Ground-state energy in 3 dimensions of jellium with the Riesz repulsion 1/r^(3/2)

Identical classical particles lie in 3 dimensions at mean density 1, with the pair energy v(r) = 1/r^(3/2). A uniform neutralizing background removes the k = 0 Fourier component. Bound e₀, the infimum of the energy per particle e over all periodic configurations, with any cell and any number of particles in it.

Bounds are rounded outwards (lower ones down, upper ones up). Gaps come from the printed bounds.

The potential is a mixture of Gaussians, v = ∫ exp(−τr²) dμ with dμ = τ^(−1/4) dτ/Γ(3/4). Each is positive and has a positive transform, so it contributes at least the larger of 0 and [(π/τ)^(3/2) − 1]/2, before the background is subtracted. So split v at τ = π into the narrow part s = Γ(3/4, πr²)/(Γ(3/4) r^(3/2)) and the wide part w, with ŵ(k) = ∫₀^π (π/τ)^(3/2) exp(−π²k²/τ) dμ. Poisson summation gives
e = b + ½ Σ n s(r) + ½ Σ m ŵ(k),
where n is the mean number of partners at distance r, m ≥ 0 is the Bragg intensity at |k| > 0 (1 for each reciprocal vector of a lattice), and transforms use exp(−2πik·x). Both sums are nonnegative, as in Onsager's argument, so e₀ ≥ b = [−ŝ(0) − w(0)]/2 ≈ (−2.5675408 − 2.5675408)/2, which rounds down to −2.5675408.

Crystals, with both sums taken over all shells and their tails bounded:
crystal | first two r (n) | ½ Σ n s | first two k (m) | ½ Σ m ŵ | e, at most
fcc | 1.122 (12), 1.587 (6) | 0.053244 | 1.091 (8), 1.26 (6) | 0.053996 | −2.460300
bcc | 1.091 (8), 1.26 (6) | 0.053996 | 1.122 (12), 1.587 (6) | 0.053244 | −2.460300
ideal hcp | 1.122 (12), 1.587 (6) | 0.0532459 | 1.029 (1.5), 1.091 (2) | 0.0540887 | −2.460206
A15 | 1 (1.5), 1.118 (6) | 0.0568017 | 1 (1.5), 1.118 (6) | 0.0568017 | −2.453937
simple cubic | 1 (6), 1.414 (12) | 0.0780904 | 1 (6), 1.414 (12) | 0.0780904 | −2.411359
diamond | 0.866 (4), 1.414 (12) | 0.146915 | 0.866 (4), 1.414 (12) | 0.146915 | −2.273710

The sums can't both be small. For any radial Schwartz function g, Σ n g(r) − Σ m ĝ(k) = ĝ(0) − g(0), so g ≤ s and ĝ ≥ −ŵ give Cohn and Kumar's bound e₀ ≥ b + [ĝ(0) − g(0)]/2. One shell, the same in r and k, satisfies this identity for every cubic in x = πr² times e⁻ˣ if 8x² − 42x + 35 = 0 and n = m = eˣ/((4/3)x − 1). The larger root is x = 4.211, so r = 1.1578 and n = 14.612. A cubic can thus gain at most (14.612/2)(0.0064607 + 0.0064607), which rounds up to 0.0945. With x = πr² and y = πk², the transform takes x, x², x³ times e⁻ˣ to 1.5 − y, 3.75 − 5y + y², 13.125 − 26.25y + 10.5y² − y³ times e⁻ʸ. So
g = (−0.0941 + 0.0546x + 0.0851x² − 0.0162x³) e⁻ˣ has
ĝ = (0.0943 − 0.05485y − 0.085y² + 0.0162y³) e⁻ʸ.
Interval arithmetic proves both inequalities for this pair, which gains 0.0942: e₀ ≥ −2.474.

Optimized polynomials, verified in the same way. Gaps are relative to the correlation energy, 2.460, by which the upper bound undercuts the 0 of uncorrelated particles. The shells (uncertified) are the first with a weight over 0.001 in the relaxed optimum, the cheapest n, m ≥ 0 that obey Poisson's formula to that degree. No configuration need have them.
degree | r (n) | k (m) | lower bound | gap | seconds
3 | 1.158 (14.6) | 1.158 (14.6) | −2.4732 | 0.52% | 0.06
7 | 1.144 (13.5), 1.918 (33.5) | 1.144 (13.5), 1.918 (33.5) | −2.46836 | 0.33% | 0.1
11 | 1.142 (13.4), 1.886 (27.8) | 1.142 (13.4), 1.886 (27.8) | −2.46797 | 0.31% | 0.1
19 | 1.142 (13.4), 1.871 (25) | 1.142 (13.4), 1.871 (25) | −2.46783 | 0.31% | 0.2
31 | 1.142 (13.4), 1.871 (24.9) | 1.142 (13.4), 1.871 (24.9) | −2.467819 | 0.31% | 0.2
So −2.467819 ≤ e₀ ≤ −2.460300.

On the fcc crystal, the slack n (s − g)/2 or m (ŵ + ĝ)/2 of the last g is shared as 4.9% at r = 1.122, 24.9% at r = 1.587, 1.0% at r = 1.944, 26.6% at k = 1.091, 38.2% at k = 1.26, 2.5% at k = 1.782 and 1.9% farther out.

With the g of degree 31, Σ n (s − g) is at most twice the gap of 0.007519 in any configuration at least as good as the best crystal here. For r ≤ 0.9, s − g ≥ 0.027, so a particle averages at most 0.56 partners there, where an ideal gas has 3.1.